²³Na in the d5/2–s1/2–d3/2 shell model with a surface delta force, spin 1/2

²³Na is modelled as three protons and four neutrons outside an inert ¹⁶O core, in the finite basis of the orbits 0d5/2, 1s1/2 and 0d3/2 at ε = 0, 0.9 and 5.1 MeV. They interact only through the surface delta force −4πA δ(Ω₁₂), with all radial integrals set to 1 and A = 0.5 MeV for pairs of isospin 0 and 0.7 MeV for isospin 1. Bound E, the lowest of the 1,089 levels with spin I = 1/2.

Bounds are rounded outwards (lower ones down, upper ones up). Gaps come from the printed numbers, and each set of other percentages is rounded to sum to 100%, counting any unlisted rest.

Diagonal elements of the interaction V, in MeV:
d5/2–d5/2, J = 0…5: −2.10, −0.81, −0.48, −0.46, −0.20, −0.71
d5/2–s1/2, J = 2, 3: −0.40, −1.00 (T = 0) and −0.84, 0 (T = 1)
d5/2–d3/2, J = 1…4: −1.80, −0.71, −0.37, −0.71 (T = 0) and 0, −0.24, 0, −0.80 (T = 1)
s1/2–s1/2, J = 0, 1: −0.70, −0.50
s1/2–d3/2, J = 1, 2: −1.00, −0.60 (T = 0) and 0, −0.56 (T = 1)
d3/2–d3/2, J = 0…3: −1.40, −0.60, −0.28, −0.60
Between J = 0 pairs in d5/2, s1/2, d3/2, V ≈ [−2.10, −1.21, −1.71; −1.21, −0.70, −0.99; −1.71, −0.99, −1.40].

Average over all determinants of protons (d5/2)³, neutrons (d5/2)⁴. Pair counts times means of the unrounded V, isospin 0 then 1, are 7·(−0.643) + 14·(−0.420) for d5/2–d5/2. With Σε = 0, this centroid, taken without regard to spin, is −10.38.

H is the sum over 21 pairs of V + (ε₁ + ε₂)/6, whose lowest eigenvalues, with their (J, T), are at least −3.708 (0, 1), −2.453 (1, 0), −1.947 (2, 1) and −1.526 (3, 0). So E ≥ 21·(−3.708) ≥ −77.87. By Sasaki's bound one pair state holds at most (7 − 1)/2 = 3 pairs, so filling the multiplets gives E ≥ 9·(−3.708) + 9·(−2.453) + 3·(−1.947) ≥ −61.29.

Minimizing ⟨H⟩ over two-body density matrices that obey necessary conditions gives a lower bound. Coupled to good angular momentum, the matrix has 63 entries, with ⟨I²⟩ = 3/4 and ⟨T²⟩ ≥ 3/4. D, Q and G require ⟨O†O⟩ ≥ 0 for O = aa, a†a† and a†a, and T1 and T2 require ⟨O†O + OO†⟩ ≥ 0 for a†a†a† and a†a†a, in blocks labelled by the rank and isospin of O. Where a row's optimum clearly violates a block not yet imposed, one is named.
conditions | blocks, largest size | E ≥ | gap | violated eigenvalue | time
D | 10, 5 | −53.67 | 514% | G(1, 0): −1.8 | 40 ms
DQ | 20, 5 | −53.67 | 514% | G(1, 0): −1.8 | 50 ms
DG | 22, 8 | −23.28 | 83% | T2(5/2, 1/2): −0.13 | 70 ms
DQG | 32, 8 | −23.28 | 83% | T2(5/2, 1/2): −0.13 | 90 ms
+T1 | 45, 22 | −23.16 | 81% | T2(3/2, 1/2): −0.12 | 0.2 s
+T2 | 60, 66 | −20.74 | 47% | – | 0.9 s
From above, diagonalization (13,029 states, 2 s) gives −17.43. So −20.74 ≤ E ≤ −17.43 MeV, with the lower bound from the +T2 row, whose own certificate isn't printed. Gaps to that upper bound are shares of 7.05 MeV, the trial state's gain below the centroid.

In the trial state, the DQG certificate's squares make up its gap of 5.85 MeV (G 83%, D 17%). Of its 12 G blocks, these matter most. Listed, from unrounded values, are the lowest eigenvalue at the DQ optimum, the MeV lost if the block is dropped, its squares' value in the trial state, and the main transitions in its leading square.
block | eigenvalue | loss | value | transitions
(3, 0) | −1.11 | 2.6 | 1.07 | 30% s1/2→d5/2, 25% d5/2→s1/2, 23% d3/2→d5/2
(1, 0) | −1.77 | 2.2 | 0.31 | 49% d3/2→d5/2, 33% d3/2→d3/2, 7% s1/2→s1/2
(1, 1) | −0.86 | 1.2 | 0.75 | 58% d3/2→d5/2, 21% d5/2→d5/2, 9% s1/2→s1/2
(2, 0) | −1.11 | 0.68 | 0.66 | 41% d3/2→d5/2, 37% d3/2→s1/2, 11% s1/2→d3/2
(3, 1) | −0.13 | 0.58 | 1.41 | 28% s1/2→d5/2, 25% d5/2→d5/2, 23% d3/2→d5/2
(2, 1) | −0.20 | 0.34 | 0.46 | 50% d3/2→s1/2, 25% d3/2→d5/2, 13% s1/2→d5/2
(4, 0) | −0.64 | 0.016 | 0.09 | 83% d3/2→d5/2, 17% d5/2→d3/2
(0, 1) | −0.52 | 0.012 | 0.06 | 81% d3/2→d3/2, 14% d5/2→d5/2, 5% s1/2→s1/2

The orbits' occupations (uncertified), and the number of pairs in the fullest J = 0 isotriplet:
optimum | d5/2 | s1/2 | d3/2 | pairs
DQ | 4.57 | 1.41 | 1.02 | 13.50
DQG | 5.03 | 1.41 | 0.57 | 3.04
+T1 | 5.01 | 1.34 | 0.65 | 3.09
+T2 | 5.30 | 1.27 | 0.44 | 2.31
diagonalization | 5.01 | 1.62 | 0.37 | 2.01

With ⟨H⟩ ≤ −17.43 added, the last rung proves that the lowest state has, on average, 3.18 to 6.86 nucleons in d5/2, 0.02 to 3.28 in s1/2 and 0.00 to 1.69 in d3/2. So d5/2 holds at least 0.14 fewer than the 7 of simple filling.